Exactly solvable pieces for the SU(4) Heisenberg model on a 1/3-depleted body-centred cubic lattice, J = (2/3, 2/3, 1)

SU(4) spins, each with four colours, sit on an infinite body-centred cubic lattice with 1/3 of its sites removed. Its 3D cell has four sites (A1, A2, B, C), and B(0,−1,0) is B shifted by (0,−1,0) cells. Each cell's ten bonds form three symmetry classes:
class 1, J₁ = 2/3: A1–B, A1–B(0,−1,0), A2–B, A2–B(0,−1,0) (making one-dimensional strands)
class 2, J₂ = 2/3: A1–C, A1–C(−1,0,0), A2–C, A2–C(−1,0,0) (making one-dimensional strands)
class 3, J₃ = 1: A1–A2(0,0,−1), A1–A2(−1,0,−1) (making chains)
H = Σ J Pᵢⱼ counts each bond once, and Pᵢⱼ swaps two sites' colours. Bound the ground-state energy per site, e.

Decimal bounds are rounded outwards (lower ones down, upper ones up). Gaps and percentages come from the printed numbers.

Let pₖ be the mean of ⟨P⟩ over class k. The classes have 1, 1 and 1/2 bonds per site, so e = (2/3)p₁ + (2/3)p₂ + (1/2)p₃. An operator inequality on a small piece, averaged over its symmetry copies, constrains p₁, p₂ and p₃ in any state. Minimizing e under such constraints gives a lower bound. A piece's sites are numbered as listed. The sum C of all swaps within a set equals Σ (column − row) over the boxes of its Young diagram, which has at most four rows, and subsets' diagrams combine by the Littlewood–Richardson rule. Diagrams are given by row lengths, in the order of the C terms.

Single bonds allow −1 ≤ p₁, p₂, p₃ ≤ 1, so e ≥ −11/6, with the optimum p = (−1, −1, −1).

Stars.
(a) On the four-arm star {B, A1, A2, A1(0,1,0), A2(0,1,0)}, P₁₂+P₁₃+P₁₄+P₁₅ = C(1…5) − C(2…5) has minimum −3, at [2,1³] [2,1,1] (C = −5, −2), and next −2, for example at [2,2,1] [2,2] (C = −2, 0). Its four bonds of class 1 give 4p₁ ≥ −3, which the last optimum's −4 violates.
(b) The four-arm star {C, A1, A2, A1(1,0,0), A2(1,0,0)} has the levels of (a). Its four bonds of class 2 give 4p₂ ≥ −3, which the last optimum's −4 violates.
(c) On the six-arm star {A1, B, C, A2(0,0,−1), B(0,−1,0), C(−1,0,0), A2(−1,0,−1)}, P₁₂+P₁₃+P₁₄+P₁₅+P₁₆+P₁₇ = C(1…7) − C(2…7) has minimum −3, at [2³,1] [2³] (C = −6, −3), [3,2,1,1] [3,2,1] (C = −3, 0) and [4,1³] [4,1,1] (C = 0, 3), and next −2. Its bonds 1–2, 1–5 (class 1), 1–3, 1–6 (class 2) and 1–4, 1–7 (class 3) give 2p₁ + 2p₂ + 2p₃ ≥ −3, which the last optimum's −6 violates.
By (a), (b) and (c), e = (1/24)(4p₁) + (1/24)(4p₂) + (1/4)(2p₁ + 2p₂ + 2p₃) ≥ −1/8 − 1/8 − 3/4 = −1, now at p = (−3/4, −3/4, 0).

Complete multipartite pieces.
(d) On the complete bipartite graph of 2 + 4 sites {A1, A2, B, C, B(0,−1,0), C(−1,0,0)}, P₁₃+P₁₄+P₁₅+P₁₆+P₂₃+P₂₄+P₂₅+P₂₆ = C(1…6) − C(3…6) − C(1,2) has minimum −4, at [2,2,1,1] [2,2] [1,1] (C = −5, 0, −1), [3,1³] [3,1] [1,1] (C = −3, 2, −1), [2,2,1,1] [2,1,1] [2] (C = −5, −2, 1) and others, and next −3. Its bonds 1–3, 1–5, 2–3, 2–5 (class 1) and 1–4, 1–6, 2–4, 2–6 (class 2) give 4p₁ + 4p₂ ≥ −4, which the last optimum's −6 violates.
By (c) and (d), e = (1/4)(2p₁ + 2p₂ + 2p₃) + (1/24)(4p₁ + 4p₂) ≥ −3/4 − 1/6 = −11/12, now at p = (−1/4, −3/4, −1/2).

Trial states give upper bounds.
A group of n sites, antisymmetrized in n colours, has P = −1 inside. Between groups of n and m sites with s colours in common, ⟨P⟩ = s/(nm).
Colour {A1, B, C, B(0,−1,0)} with 1,2,3,4 and {A2, A1(0,0,1), A2(−1,0,0), C(−1,0,0)} with 1,2,3,4, and repeat by (1,1,0), (1,0,1) and (1,−1,0). Then p₁ = (2 × (−1) + 6 × 1/4)/8 = −1/16, p₂ = (3 × (−1) + 5 × 1/4)/8 = −7/32 and p₃ = (2 × (−1) + 2 × 1/4)/4 = −3/8, so e ≤ −3/8 = −0.375.
Random colours have e = 11/24, and the trial state gains 5/6 on that.

Each row keeps the pieces above it, except in the last column. Gaps run from the exact fractions above to the −3/8 of the trial state, relative to that gain.
pieces added | inequalities kept for these pieces (the strongest for each left side) | e ≥ | gap | e ≥ from these and single bonds
single bonds | 6 | −1.8334 | 175% | −1.8334
stars | 16 | −1.0000 | 75% | −1.0000
complete multipartite pieces | 6 | −0.9167 | 65% | −1.1667
The last column also rests on:
  for complete multipartite pieces, e = (1/2)p₃ + (1/6)(4p₁ + 4p₂) ≥ −1/2 − 2/3 = −7/6
Of the inequalities kept in all rows together, 18 aren't printed above, as no bound in the table needs them.

So −0.9167 ≤ e ≤ −0.3750. The trial state leaves slack 27/16 in (c) and 23/8 in (d). Multiplied by 1/4 and 1/24, that is 78% and 22% of the gap of 13/24. With e ≤ −3/8, the inequalities above force −0.750 ≤ p₁ ≤ 0.938; −0.750 ≤ p₂ ≤ 0.938; p₃ ≤ 0.584.

With unweighted pieces alone, the bound depends on the number of colours as follows:
colours | inequalities that decide | e ≥
2 | 4p₁ ≥ −1 (four-arm star); 4p₂ ≥ −1 (four-arm star); 2p₁ + 2p₂ + 2p₃ ≥ −1 (six-arm star) | −1/3
3 | 4p₁ ≥ −2 (four-arm star); 4p₂ ≥ −2 (four-arm star); 2p₁ + 2p₂ + 2p₃ ≥ −2 (six-arm star) | −2/3
4 | 2p₁ + 2p₂ + 2p₃ ≥ −3 (six-arm star); 4p₁ + 4p₂ ≥ −4 (complete bipartite graph of 2 + 4 sites) | −11/12
5 | 2p₁ + 2p₂ + 2p₃ ≥ −4 (six-arm star); 4p₁ + 4p₂ ≥ −6 (complete bipartite graph of 2 + 4 sites) | −5/4
6 | p₁ ≥ −1 (bond); p₂ ≥ −1 (bond); 2p₁ + 2p₂ + 2p₃ ≥ −5 (six-arm star) | −19/12
8 | p₁ ≥ −1 (bond); p₂ ≥ −1 (bond); p₃ ≥ −1 (bond) | −11/6